The lowest δ level of ON¹⁴⁺ at R = 1.1, by local energies

In atomic units and in the 3D continuum, one electron has h = −∇²/2 − 8/r₁ − 7/r₂, with the two centres fixed 1.1 apart. Bound its lowest energy E with angular momentum 2 about the axis.

Final and intermediate bounds are rounded outwards (lower ones down, upper ones up), with their coefficients and those of P rounded in the safe direction. Gaps come from the printed bounds.

1. The united atom. Giving the centres 8/15 and 7/15 of the kinetic energy makes h an average of two atoms of charge 15, whose lowest level here has n = 3: E ≥ −15²/18 = −12.5.

2. Separation. Put ξ = (r₁ + r₂)/1.1, η = (r₂ − r₁)/1.1, x = (1 − η)/2 and ψ = ρ²e^(2iφ)·(ξ + c)^σ·e^(βη − pξ)P(x), with σ = 16.5/(2p) − 3. Then hψ/ψ + 2p²/1.1² = (GP/P − f)/(2r₁r₂), where y = 1/(ξ + c),
f = σ[2pc + σ + 5 − 2(p(c² − 1) + c(σ + 2))y + (σ − 1)(c² − 1)y²] and GP = x(1 − x)(4(p² − β²)P + 4βP′ − P″) + (1 − 2x)((6β − 1.1)P − 3P′).
By Barta's inequality, P > 0 and GP ≥ P·max f prove that h, at angular momentum 2, is at least −2p²/R², with R the distance between the centres. P comes from the power series, and a polynomial is nonnegative on [0, 1] if its coefficients' running sums are. Here ρ and φ are cylindrical coordinates.
At p = 2.51, σ = 16.5/5.02 − 3 ≈ 0.28685, and c = 0.66 gives f ≤ 2.467 − 0.053y + 0.116y² ≤ 2.478 for 0 < y ≤ 1/1.66.
With β = 0.4, P = 1 − 0.4x + 2.4x² has GP − 2.478P = 0.022 + 0.1916x + 5.74824x² + 54.84912x³ − 58.94496x⁴, with running sums 0.022, 0.2136, 5.96184, 60.81096, 1.866.
So E ≥ −2·2.51²/1.1² ≥ −10.4134.
At p = 2.36, σ = 16.5/4.72 − 3 ≈ 0.49576, and c = 0.62 gives f ≤ 4.176 − 0.093y + 0.154y² ≤ 4.178 for 0 < y ≤ 1/1.62.
With β = 0.5, P = 1 − 0.76x + 1.64x² − 0.49x³ + 1.03x⁴ has GP − 4.178P = 0.002 + 0.00968x + 0.092096x² − 0.02762x³ + 2.452668x⁴ + 20.189168x⁵ − 21.916752x⁶, with running sums 0.002, 0.01168, 0.103776, 0.076156, 2.528824, 22.717992, 0.80124.
So E ≥ −2·2.36²/1.1² ≥ −9.2060.
At p = 2.333, σ = 16.5/4.666 − 3 ≈ 0.53622, and c = 0.611 gives f ≤ 4.4974 − 0.0939y + 0.1559y² ≤ 4.4992 for 0 < y ≤ 1/1.611.
With β = 0.5, P = 1 − 0.867x + 1.536x² − 0.673x³ + 0.812x⁴ − 0.162x⁵ + 0.249x⁶ has GP − 4.4992P = 0.0018 + 0.0010624x − 0.001266252x² + 0.004510668x³ − 0.001517604x⁴ + 0.01323106x⁵ + 0.778903656x⁶ + 4.602909516x⁷ − 5.172117444x⁸, with running sums 0.0018, 0.0028624, 0.001596148, 0.006106816, 0.004589212, 0.017820272, 0.796723928, 5.399633444, 0.227516.
So E ≥ −2·2.333²/1.1² ≥ −8.9966.

3. A trial state. Take ρ²e^(2iφ)·e^(−2.13ξ)Y with Y = 1 + 0.2η + 0.5η² + 0.1η³. The volume element is (ξ² − η²)dξ dη. So for charges Z₁ and Z₂ and a decay rate w in ξ, ⟨h⟩ = 2⟨w²(ξ² − 1) + (1 − η²)Y′²/Y² − R(Z₁ + Z₂)ξ − R(Z₁ − Z₂)η⟩/(R²⟨ξ² − η²⟩), with separate averages over ξ and η. The prefactor is harmonic, so it only changes the weights. The weight (ξ² − 1)²e^(−4.26ξ) on ξ > 1 gives ⟨ξ⟩ ≈ 1.83416 and ⟨ξ²⟩ ≈ 3.58333. Also
Y² = 1 + 0.4η + 1.04η² + 0.4η³ + 0.29η⁴ + 0.1η⁵ + 0.01η⁶ and (1 − η²)Y′² = 0.04 + 0.4η + 1.08η² + 0.2η³ − 1.03η⁴ − 0.6η⁵ − 0.09η⁶.
The weight (1 − η²)²Y² has mean 5968/9625 on |η| < 1, and gives ⟨η⟩ = 905/13428, ⟨η²⟩ = 14923/87282 and ⟨(1 − η²)Y′²/Y²⟩ = 1655/13428. So
⟨h⟩ ≈ 2(2.13²·2.58333 + 0.123250 − 16.5·1.83416 − 1.1·0.0673965)/(1.1²(3.58333 − 0.170975)), and ⟨h⟩ ≤ −8.9583.

Result: −8.9966 ≤ E ≤ −8.9583. Relative to the trial state's total binding, 8.9583, the gaps are 39.5% (united atom), 16.2% (P of degree 2), 2.8% (P of degree 4) and 0.43% (P of degree 6). Numerical separation gives −8.9605 (uncertified), 0.0361 above the lower bound and 0.0022 below the upper. At p = 2.333, the best functions of ξ and η would have max f ≈ 4.48628 and min GP/P ≈ 4.56070 (uncertified), where the proof has 4.4992 for both.
With the centres' own energy 56/1.1, the total lies between 41.9124 and 41.9508, at least 45.4679 above the separated limit −32/9.